Is there a gap in a chain of 3 species with biased exchange?

Each site of an infinite chain has the states |0⟩, |1⟩, |2⟩, and H = Σhᵢ, where hᵢ acts on 2 consecutive sites as 3P₁ + P₂ + P₃ + (1/2)P₄, with orthogonal projectors on
P₁: 3|01⟩ − |10⟩
P₂: |02⟩ − 3|20⟩
P₃: |12⟩ − 4|21⟩
P₄: the span of |11⟩, |22⟩
Bound Δ, the infimum of the positive spectrum over all finite defects and domain walls between zero-energy states.

All bounds are rounded outwards (lower ones down, upper ones up). The percentage width comes from the printed bounds, as does the percentage after “at least”, which is rounded down.

The moves conserve the counts N(1) and N(2). Up to period 3, the repeating pattern on which no term acts is 0.

Upper bounds. H maps a finite defect in such patterns only to other shapes and positions of it, and any positive level among these is at least Δ (z is the Bloch phase per step, tried at ±1). A search of hundreds of defects for low levels gave these examples:
- …000 1 000… only hops, in steps of 1. On it 10H = 30 − 9z − 9z⁻¹. At z = 1 this is 6/5.
- …000 2 000… only hops, in steps of 1. On it 10H = 10 − 3z − 3z⁻¹. At z = 1 this is 2/5.

On 3 sites, h₁+h₂ splits the strings on which it acts into connected classes:
001 010 100: [[27,−9,0], [−9,30,−9], [0,−9,3]]/10, eigenvalues 0, 21/10, 39/10
002 020 200: [[1,−3,0], [−3,10,−3], [0,−3,9]]/10, eigenvalues 0, 7/10, 13/10
011 101 110: [[32,−9,0], [−9,30,−9], [0,−9,8]]/10, characteristic polynomial 50x³ − 350x² + 647x − 222, eigenvalues 0.442, 2.44, 4.12
012 021 102 120 201 210: [[469,−40,−153,0,0,0], [−40,177,0,0,−51,0], [−153,0,68,−51,0,0], [0,0,−51,163,0,−40], [0,−51,0,0,612,−153], [0,0,0,−40,−153,211]]/170, eigenvalues 0, 0.762, 0.973, 1.24, 3.09, …
022 202 220: [[6,−3,0], [−3,10,−3], [0,−3,14]]/10, characteristic polynomial (x − 1)(50x² − 100x + 33), eigenvalues (10 − √34)/10, 1, (10 + √34)/10
111 (and 1 more with this spectrum): 1
112 121 211 (and 1 more with this spectrum): [[19,−8,0], [−8,34,−8], [0,−8,49]]/34, characteristic polynomial (x − 1)(1156x² − 2312x + 803), eigenvalues (34 − √353)/34, 1, (34 + √353)/34

A short certificate, checked exactly, is M = {h₁,h₂} + ΣᵢΣ_P aᵢ(P) g(P) Pᵢ ≥ 0, where h = Σg(P) P:
projector | g | a₁, a₂ | g − Σa
P₁ | 3 | 0.7, 1.98 | 0.32
P₂ | 1 | 0.49, 0.19 | 0.32
P₃ | 1 | 0.3, 0.38 | 0.32
P₄ | 1/2 | 0.08, 0.1 | 0.32
The anticommutators have total weight 1 at distance 1, as in H², and farther terms commute and have products ≥ 0. So the translates of M add up to at most H² − 0.32H, and Δ ≥ 0.32.

Lower bounds. Let εₘ be the least nonzero level of m consecutive terms with open ends. Terms more than 1 apart commute, so their products are ≥ 0, and ‖h‖ ≤ 3. Squaring the block and adding its translates, as Knabe did, then gives Δ ≥ (mεₘ − 3)/(m − 1), which no length below makes positive. Gosset and Mozgunov's weights j(m + 1 − j) on the terms give (28/27)(ε₆ − 9/28) at m = 6. More flexibly, a semidefinite program makes Σᵢⱼhᵢhⱼ/(m − |i − j|) − γΣhᵢ/m + Y⊗1 − 1⊗Y ≥ 0 on the block, where Y acts on the excited states of m − 1 terms, within each class of strings that they connect. Over all translates Y cancels and only distant products are missing, so H² ≥ γH and Δ ≥ γ.
m | largest matrix | εₘ ≥ | in the class of | Gosset–Mozgunov | unknowns in Y | γ | seconds
2 | 6 | 0.4169 | 022 | none | 5 | 0.399999 | 0.06
3 | 12 | 0.3925 | 0022 | none | – | not run | 0.02
4 | 30 | 0.3832 | 00022 | none | – | not run | 0.03
5 | 90 | 0.3791 | 000022 | none | – | not run | 0.07
6 | 210 | 0.3771 | 0000022 | 0.0577 | – | not run | 0.2

What mattered at m = 2. Each version of that inequality is limited by a worst block state (uncertified), whose products at distance 0, 1, … add up to about the best γ, in units of its energy. With Y = 0 it has 28, 72% of its energy on successive terms, whereas Y forces equal shares.
version | % of its energy in the leading parts of h | products by distance | γ
Y = 0 | P₄: 76, P₂: 24 | 0.618, −0.368 | 0.249
full | P₂: 100 | 1.000, −0.600 | 0.399999

So 0.399999 ≤ Δ ≤ 2/5, a width of under 0.001% of the upper bound. The level ε₆ ≤ 0.3772, with <1, 2, 5, 11, 22, 60% of its energy on successive terms, lies at least 5.6% below Δ: the ends put it inside the bulk gap.